The saturation field of a spin-(1, ½) Heisenberg strip with two sites, one triangle and two squares per cell

Each cell n ∈ ℤ has spins aₙ and bₙ of lengths 1 and ½ (ħ = 1), and

H = H₀ − h Sᶻ_total, with H₀ = Σₙ [−aₙ·aₙ₊₁ + 0.75 (aₙ·bₙ₊₁ + bₙ·aₙ₊₂ + aₙ·aₙ₊₂)].

Bracket h_sat, the least h at which the polarized state is a ground state.

Bounds and percentage ranges are rounded outwards (lower ends down, upper ends up), but values after ≈ are rounded to the nearest. Excesses come from the printed numbers.

The polarized state has ⟨H₀⟩ = −1 + 2 × 0.75 × 1/2 + 0.75 × 1 = 0.5 per cell. A magnon (one spin lowered by a step) of momentum k costs an eigenvalue of h + T, where the Hermitian matrix T has

T_aa = −0.25 − 2 cos k + 1.5 cos 2k, T_bb = −1.5, T_ab = 0.375√2 (e^(ik) + e^(−2ik)).

With u = cos k, det(h + T) = h² + 3u²h − 2uh − 3.25h − 2.25u³ − 4.5u² + 4.6875u + 2.0625. This is h(h − 2.25) at k = 0 and (h − 1.5)(h + 3.25) at k = π. Over all k, the largest root in h occurs at k ≈ 0.495π. Below it a magnon lowers the energy, so h_sat ≥ h₁ ≈ 2.38579.

For each spin let ν = s − Sᶻ and β = S⁺/√(2s). Then, summing the quadratic form over sites, H = const + β†(h + T)β + V, with

V = Σₙ [−ν(aₙ)ν(aₙ₊₁) + 0.75 [ν(aₙ)ν(bₙ₊₁) + ν(bₙ)ν(aₙ₊₂) + ν(aₙ)ν(aₙ₊₂)] + (h − 0.25) ν(aₙ)(ν(aₙ) − 1)/2].

Magnons attract through ν(aₙ)ν(aₙ₊₁), so h₁ might not suffice.

N magnons that change H₀ by E prove h_sat ≥ −E/N. A site named twice is lowered twice. On Bloch sums of the magnon pairs a₁b₁, a₁a₂, a₁a₄ and b₁a₂ with momentum π, H₀ changes by [[−1.75, −0.375√2, 0, −1], [−0.375√2, −3, 1.5, −0.375√2], [0, 1.5, −0.5, 0], [−1, −0.375√2, 0, −1.75]], with lowest level at most −4.0609, so h_sat ≥ 2.0304, not yet above h₁. Each row below limits the span from the first magnon to the last, in sites ordered a₁, b₁, a₂, …, which cramps the larger N.

N | greatest span | states | momentum | mean span | h_sat ≥ | above h₁?
2 | 48 | 97 | π | 6.2 | 2.4287 | yes
3 | 24 | 600 | 0.5π | 12.4 | 2.3662 | no
4 | 12 | 644 | 0 | 7.2 | 2.1693 | no
5 | 8 | 404 | 0.8π | 4.9 | 1.8755 | no
6 | 6 | 144 | π | 4.4 | 1.5297 | no

The two magnons favour a₁a₂ (29%), a₁a₄ (11%) and a₁b₁ (6.3%), with the rest spread over other configurations.

From above, H is the sum of the translates of

K = −(1/2) (a₁·a₂ + a₂·a₃) + (3/4) (a₁·b₂ + b₁·a₃ + a₁·a₃) − h[(1/3) (aᶻ₁ + aᶻ₂ + aᶻ₃) + (1/2) (bᶻ₁ + bᶻ₂)],

whose polarized state lies below all its states with 1, 2, 3 and 4 magnons beyond h ≈ 4.6592, 3.594, 2.687 and 2.132 respectively (no larger number needs more than the highest of these), so h_sat ≤ 4.660. Longer runs of sites, and added terms that cancel between translates, give these upper bounds:

best cluster tried of each length | equal shares | best terms added | excess over 2.4287 | time
a₁…a₃ | 4.660 | 2.576 | 6.1% | 0.1 s
a₁…b₃ | 4.606 | 2.572 | 5.9% | 0.2 s
b₁…b₄ | 3.913 | 2.566 | 5.7% | 0.4 s

So 2.4287 ≤ h_sat ≤ 2.566, which exceeds h₁ by 1.7 to 7.6%. The lower bound comes from the row with N = 2 and greatest span 48, and the upper from the row b₁…b₄, by separate certificates that are not printed.

With coupling g on aₙ·bₙ₊₁ + bₙ·aₙ₊₂ + aₙ·aₙ₊₂, and 2, 3 and 4 magnons kept within spans of only 32, 16 and 10 sites, which can understate or hide their binding:

g | h₁ | reached at | from 2 to 4 magnons | best upper bound on b₁…b₄
0.375 | 1.125 | k = 0 | not needed | 1.1251
1.125 | 4.2564 | k ≈ 0.496π | 4.3096 (N = 2) | 4.5086
1.5 | 6.2030 | k ≈ 0.503π | 6.2439 (N = 2) | 6.4743
2.25 | 10.1576 | k ≈ 0.512π | no clear gain | 10.4150
3 | 14.1409 | k ≈ 0.517π | no clear gain | 14.3593